Half molecule, half atom: a lower bound for (μ⁺, μ⁺, π⁻)

With rounded mass ratios and Coulomb forces alone, (μ⁺, μ⁺, π⁻) has masses 1, 1 and 4/3 and charges 1, 1 and −1. In the 3D continuum (ħ = 1),
H = p₁²/2 + p₂²/2 + 3p₃²/8 + 1/r₁₂ − 1/r₁₃ − 1/r₂₃.
E is the bottom of the spectrum at zero total momentum, with no exchange symmetry imposed.

Final and intermediate bounds are rounded outwards (lower ones down, upper ones up), with their coefficients and those of P rounded in the safe direction. Gaps come from the printed bounds.

1. The split. H is the sum of a molecule with 1 and 2 fixed and an atom with 3 fixed, so E is at least the sum of their lowest energies:
H′ = 3p₃²/8 + 0.44(1.05/r₁₂ − 1/r₁₃ − 1/r₂₃),
H″ = p₁²/2 + p₂²/2 + 0.538/r₁₂ − 0.56/r₁₃ − 0.56/r₂₃.
By scaling, H′ is at least (4/3)·0.44² times the least value of ε + 1.05/R, where ε is the lowest level of h = −∇²/2 − 1/r₁ − 1/r₂ with centres R apart.

2. The molecule at a few distances. Put ξ = (r₁ + r₂)/R, η = (r₂ − r₁)/R, x = η² and ψ = (ξ + c)^σ·e^(−pξ)P(x), with σ = 2R/(2p) − 1. Then hψ/ψ + 2p²/R² = (GP/P − f)/(2r₁r₂), where y = 1/(ξ + c),
f = σ[2pc + σ + 1 − 2(p(c² − 1) + cσ)y + (σ − 1)(c² − 1)y²] and GP = (1 − x)(p²P − 2P′ − 4xP″) + 4xP′.
By Barta's inequality, P > 0 and GP ≥ P·max f prove that h is at least −2p²/R². P comes from the power series, and a polynomial is nonnegative on [0, 1] if its coefficients' running sums are.
R = 1.5, p = 1.19: σ = 3/2.38 − 1 ≈ 0.26050, and c = 0.9 gives f ≤ 0.887 − 0.004y + 0.037y² ≤ 0.896 for 0 < y ≤ 1/1.9. P = 1 + 0.26x + 0.02x² has GP − 0.896P = 0.0001 + 0.039126x + 0.042216x² − 0.028322x³ ≥ 0. So R²ε ≥ −2.8322.
R = 3.5, p = 2.3: σ = 7/4.6 − 1 ≈ 0.52174, and c = 0.9 gives f ≤ 2.954 − 0.033y + 0.048y² ≤ 2.954 for 0 < y ≤ 1/1.9. P = 1 + 1.16x + 0.36x² has GP − 2.954P = 0.016 + 0.05976x + 1.90456x² − 1.9044x³ ≥ 0. So R²ε ≥ −10.58.
R = 8.4, p = 4.72: σ = 16.8/9.44 − 1 ≈ 0.77966, and c = 0.9 gives f ≤ 8.012 + 0.305y + 0.033y² ≤ 8.182 for 0 < y ≤ 1/1.9. P = 1 + 7.04x + 9.93x² + 6.05x³ + 2.11x⁴ has GP − 8.182P = 0.0164 + 0.040256x + 0.237316x² − 0.001292x³ + 46.879084x⁴ − 47.007424x⁵ ≥ 0. So R²ε ≥ −44.5568.

3. Between them. R²ε is concave, since in units of R the operator R²h is linear in R. So it lies above its chords, and for U = ε + 1.05/R:
R ≤ 0.75: the united atom gives R²ε ≥ −2R², and U ≥ −0.6.
0.75 to 1.5: R²ε ≥ 0.582 − 2.277R, so U ≥ 0.582/R² − 1.227/R ≥ −0.647, with the minimum at R ≈ 0.949.
1.5 to 3.5: R²ε ≥ 2.978 − 3.874R, so U ≥ 2.978/R² − 2.824/R ≥ −0.670, with the minimum at R ≈ 2.11.
3.5 to 8.4: R²ε ≥ 13.692 − 6.935R, so U ≥ 13.692/R² − 5.885/R ≥ −0.633, with the minimum at R ≈ 4.65.
R ≥ 8.4: ε rises with R (Lieb and Simon), so U ≥ −44.5568/8.4² ≥ −0.632.
So H′ ≥ −(4/3)·0.44²·0.670 ≥ −0.1730.

4. The atom. Without 0.538/r₁₂ the ground state is exp(−0.56r₁₃ − 0.56r₂₃), at −0.1568 − 0.1568 = −0.3136, and the next level is 0.1176 higher. The bare ground state has ⟨r₁₂⟩ = 35/(16·0.56) = 125/32, so by Cauchy–Schwarz 0.538/r₁₂ is at least 0.538/(125/32) times its projector. That lifts this one state and leaves the next level where it is.
H″ ≥ −0.3136 + min(0.538/(125/32), 0.1176) = −0.196. Together, E ≥ −0.1730 − 0.196 = −0.369.

5. Bazley's bound on the whole of H. With p₃² dropped, the bare state exp(−r₁₃ − r₂₃) has ⟨r₁₂⟩ = 35/16, and the same projection gives E ≥ −1 + min(1/(35/16), 3/8) = −0.625.

6. A trial state. Any state's mean energy bounds E from above. Put r₁₂ = x + y, r₁₃ = x + z, r₂₃ = y + z, with volume r₁₂r₁₃r₂₃ dx dy dz. For the weight exp(−αx − βy − γz), let Π = αβγ. In units of 1/Π³, the overlap (the integral of 1) is 2(α + β + γ)(αβ + αγ + βγ) − 4Π, and the integral of 1/r₁₂ is 2α²β² + (α + β + γ)Π. By parts, ψ = e^(−F) has ⟨p²⟩ = ⟨∇²F⟩/2. Between two exponentials with exponents a, b and a′, b′ at a particle, its p² gives (a + b)(a′ + b′) − (ab′ + a′b)(1 − cos θ), with θ the angle there, and the integral of 1 − cos θ₁ is 4α²(β + γ). Take ψ = φ + χ, with φ = exp(−4r₁₃ − r₂₃) and χ = exp(−r₁₃ − 4r₂₃).
φ² has (α, β, γ) = (8, 2, 10), Π = 160 and overlap 2·20·116 − 4·160 = 4000. 1/r₁₂ gives 2·16² + 3200 = 3712, 1/r₁₃ gives 2·80² + 3200 = 16000 and 1/r₂₃ gives 2·20² + 3200 = 4000.
Then p₁² gives 4·16000 = 64000, p₂² gives 4000 and p₃² gives 4·16000 + 4000 = 68000. The kinetic energy is (1/2)·64000 + (1/2)·4000 + (3/8)·68000 = 59500 and the net attraction is −3712 + 16000 + 4000 = 16288.
φχ has (α, β, γ) = (5, 5, 10), Π = 250 and overlap 2·20·125 − 4·250 = 4000. 1/r₁₂ gives 2·25² + 5000 = 6250, 1/r₁₃ gives 2·50² + 5000 = 10000 and 1/r₂₃ gives 2·50² + 5000 = 10000. The three 1 − cos θ give 1500, 1500 and 4000.
Then p₁² gives 4·4000 = 16000, p₂² gives 4·4000 = 16000 and p₃² gives 25·4000 − 17·4000 = 32000. The kinetic energy is (1/2)·16000 + (1/2)·16000 + (3/8)·32000 = 28000 and the net attraction is −6250 + 10000 + 10000 = 13750.
χ² mirrors φ², so φχ counts with the relative weight (16/25)³ = 0.262144. The sums are about 5048.58 for the norm, 66840.0 for the kinetic energy and 19892.5 for the attraction.
Multiplying the exponents by λ gives ⟨H⟩ ≤ 13.240λ² − 3.9402λ. At λ ≈ 0.1488, E ≤ −3.9402²/(4·13.240) ≤ −0.2931.

Result: −0.369 ≤ E ≤ −0.2931. Relative to the trial state's total binding, 0.2931, the gaps are 25.9% (molecule plus atom) and 113% (Bazley). A large basis gives −0.2989 (uncertified), 0.0701 above the lower bound and 0.0058 below the upper.